18 spin-polarized electrons on Haldane's sphere at 2l = 37 with softened Coulomb repulsion

N = 18 spin-polarized electrons share the 38 orbitals of one Landau level on a sphere, a finite shell with l = 37/2. That is the value 2l = (7/3) N − 5 of Jain's ν = 3/7 state. With n_m the number of pairs of angular momentum 2l − m (m odd), and Haldane's pseudopotentials V_m as coefficients,
H = 0.397 n₁ + 0.2759 n₃ + 0.2247 n₅ + 0.1957 n₇ + 0.1766 n₉ + 0.1631 n₁₁ + 0.1529 n₁₃ + 0.1451 n₁₅ + 0.1389 n₁₇ + 0.1339 n₁₉ + 0.1298 n₂₁ + 0.1265 n₂₃ + 0.1239 n₂₅ + 0.1217 n₂₇ + 0.12 n₂₉ + 0.1187 n₃₁ + 0.1178 n₃₃ + 0.1172 n₃₅ + 0.117 n₃₇.
These are the rounded values for 1/√(r² + 1) (in units of e²/εℓ) in the n = 0 Landau level, with r the chord in magnetic lengths ℓ and radius √(37/2). There is no neutralizing background. Bound the ground-state energy E.

Bounds are rounded outwards (lower ones down, upper ones up), and the certificate's constant down. Gaps come from the printed numbers.

The 19 numbers n_m ≥ 0 sum to 153. Spread evenly over the pair states they give 29.793, the mean energy of all 3.4×10¹⁰ states. The occupations 00111110000000011111111000000001111100 of the L_z orbitals give E ≤ 28.693. An unrestricted determinant (0.9 s) gives E ≤ 28.570. Gaps to the best upper bound are given as shares of the 1.223 gained below that mean.

Minimizing ⟨H⟩ over mean n_m, under conditions that every state obeys, bounds E from below. The rank-k density multipole has the square G_k = 18 + 2 Σ R_k(m) n_m ≥ 0, where the 6j symbol in R_k(m) = 38(−1)^m{37/2 37/2 37−m; 37/2 37/2 k} makes it a polynomial in x = (37 − m)(38 − m)/721.5 − 1: R₁ = x, R₂ = (1443 x² + 2 x − 481)/960.
With G₁ alone, the minimum 24.603 has n₁₁ ≈ 118.59 and n₁₃ = 585/17, where R₁ ≈ −0.027, −0.168 and G₁ = 0. Dually, with rounded multipliers, every V_m ≥ 0.1650 + 0.0722 R₁, and Σ R_k n_m ≥ −9, so E ≥ 153·0.1650 − 9·0.0722 ≥ 24.595.
With G₁ and G₂ alone, the minimum 26.416 has n₇ ≈ 85.21, n₉ ≈ 30.36 and n₃₇ ≈ 37.43, where R₂ ≈ −0.375, −0.477, 1.000 and G₁ = G₂ = 0. Dually, again with rounded multipliers, every V_m ≥ 0.1802 + 0.0962 R₁ + 0.0329 R₂, so E ≥ 153·0.1802 − 9·0.1291 ≥ 26.408.
With G₁, …, G₃ alone, the minimum 27.410 has n₃ ≈ 1.65, n₅ ≈ 76.58, n₁₉ ≈ 10.34 and n₂₁ ≈ 64.43, where R₃ ≈ −0.288, −0.449, 0.427, 0.333 and G₁ = G₂ = G₃ = 0.
With G₁, …, G₄ alone, the minimum 27.826 has n₃ ≈ 25.16, n₅ ≈ 38.46, n₁₅ ≈ 27.39, n₁₇ ≈ 46.38 and n₃₇ ≈ 15.61, where R₄ ≈ −0.435, −0.241, 0.081, −0.142, 1.000 and G₁ = G₂ = G₃ = G₄ = 0.
Each row gives the bound, and the multipole that its minimum violates most, both from unrounded n_m.
conditions | E ≥ | gap | worst multipole | time
G_k, k ≤ 1 | 24.603 | 324% | G₂ = −132 | <1 ms
G_k, k ≤ 2 | 26.416 | 176% | G₃ = −133 | <1 ms
G_k, k ≤ 3 | 27.410 | 95% | G₄ = −82 | 2 ms
G_k, k ≤ 4 | 27.826 | 61% | G₅ = −59 | 2 ms
G_k, k ≤ 5 | 27.938 | 52% | G₆ = −21 | 3 ms
G_k, k ≤ 6 | 27.953 | 50% | G₂₆ = −25 | 3 ms
G_k, k ≤ 8 | 27.953 | 50% | G₂₆ = −25 | 4 ms
G_k, k ≤ 10 | 27.953 | 50% | G₂₆ = −20 | 6 ms
G_k, k ≤ 12 | 27.953 | 50% | G₂₆ = −20 | 7 ms
G_k, k ≤ 16 | 27.958 | 50% | G₁₇ = −6.0 | 10 ms
G_k, k ≤ 20 | 27.959 | 50% | G₂₆ = −8.7 | 30 ms
G_k, k ≤ 28 | 27.960 | 50% | G₂₉ = −2.6 | 80 ms
G_k, k ≤ 37 | 27.960 | 50% | all ≥ 0 | 0.1 s
Onsager's choice, subtracting the potential's own multipole expansion, gives 27.574 (gap 81%).

A rounded certificate for the full linear program subtracts
0.07449 G₁ + 0.04971 G₂ + 0.02958 G₃ + 0.01488 G₄ + 0.00569 G₅ + 0.00121 G₆ + 0.00072 G₁₂ + 0.00185 G₁₃ + 0.00274 G₁₄ + 0.00286 G₁₅ + 0.00228 G₁₆ + 0.0012 G₁₇ + 0.00016 G₁₈ + 0.00011 G₂₆ + 0.00005 G₂₉
from H, leaving the constant −3.375540 and pair energies ≥ 0.204805. So E ≥ 153·0.204805 − 3.375540 ≥ 27.959. The best trial state's excess of 0.611 over that sits, by unrounded values, in G₃ (23%), G₂ (21%), G₄ (17%), G₁ (11%), G₅ (8%) and G₁₄ (4%), with the other 16% in smaller terms. The unrounded certificate, which isn't printed, proves the stronger 27.960.

For cubic O, O†O + OO† has no three-body part, so it constrains the n_m too. Its positivity for O = a†a†a† (T1: 51 blocks up to 6×6, 0.1 s) gives 28.113 (gap 37%). Adding O = a†a†a (T2: 55 blocks up to 19×19, 0.4 s) gives 28.211 (gap 29%). In all, 28.211 ≤ E ≤ 28.570, with the lower bound from the run with T2, whose own certificate isn't printed.

The mean n_m for m ≤ 19 at each optimum, and the structure factor from all the unrounded n_m (uncertified):
m | x | spread evenly | linear program | + T1, T2 | best trial
1 | 0.85 | 15.89 | 0.11 | 4.96 | 8.69
3 | 0.65 | 15.02 | 37.70 | 24.97 | 19.51
5 | 0.46 | 14.15 | 9.14 | 15.32 | 16.00
7 | 0.29 | 13.28 | 0 | 9.12 | 10.82
9 | 0.13 | 12.41 | 17.61 | 10.50 | 10.89
11 | −0.03 | 11.53 | 12.56 | 13.31 | 12.78
13 | −0.17 | 10.66 | 21.75 | 13.84 | 13.10
15 | −0.30 | 9.79 | 3.59 | 11.66 | 11.31
17 | −0.42 | 8.92 | 12.67 | 8.64 | 8.71
19 | −0.53 | 8.05 | 0 | 6.45 | 6.84
G_k/18 for k = 1, …, 12, linear program: 0, 0, 0, 0, 0, 0, 2.59, 2.86, 1.53, 1.10, 0.18, 0.
+ T1, T2: 0.00, 0.03, 0.09, 0.20, 0.35, 0.67, 2.02, 1.36, 1.07, 0.82, 0.61, 0.45.
Best trial: 0.05, 0.14, 0.26, 0.39, 0.51, 0.65, 1.51, 0.98, 0.76, 0.72, 0.63, 0.57.

Adding ⟨H⟩ ≤ 28.57 and extremizing each quantity proves that every ground state has 4.83 ≤ ⟨n₁⟩ ≤ 12.48, 6.33 ≤ ⟨n₃⟩ ≤ 27.01, 1.88 ≤ ⟨G₇⟩ ≤ 46.54 and G₁ ≤ 4.99. As L(L + 1) = 360.75 G₁, its angular momentum is L ≤ 41, out of a possible 180.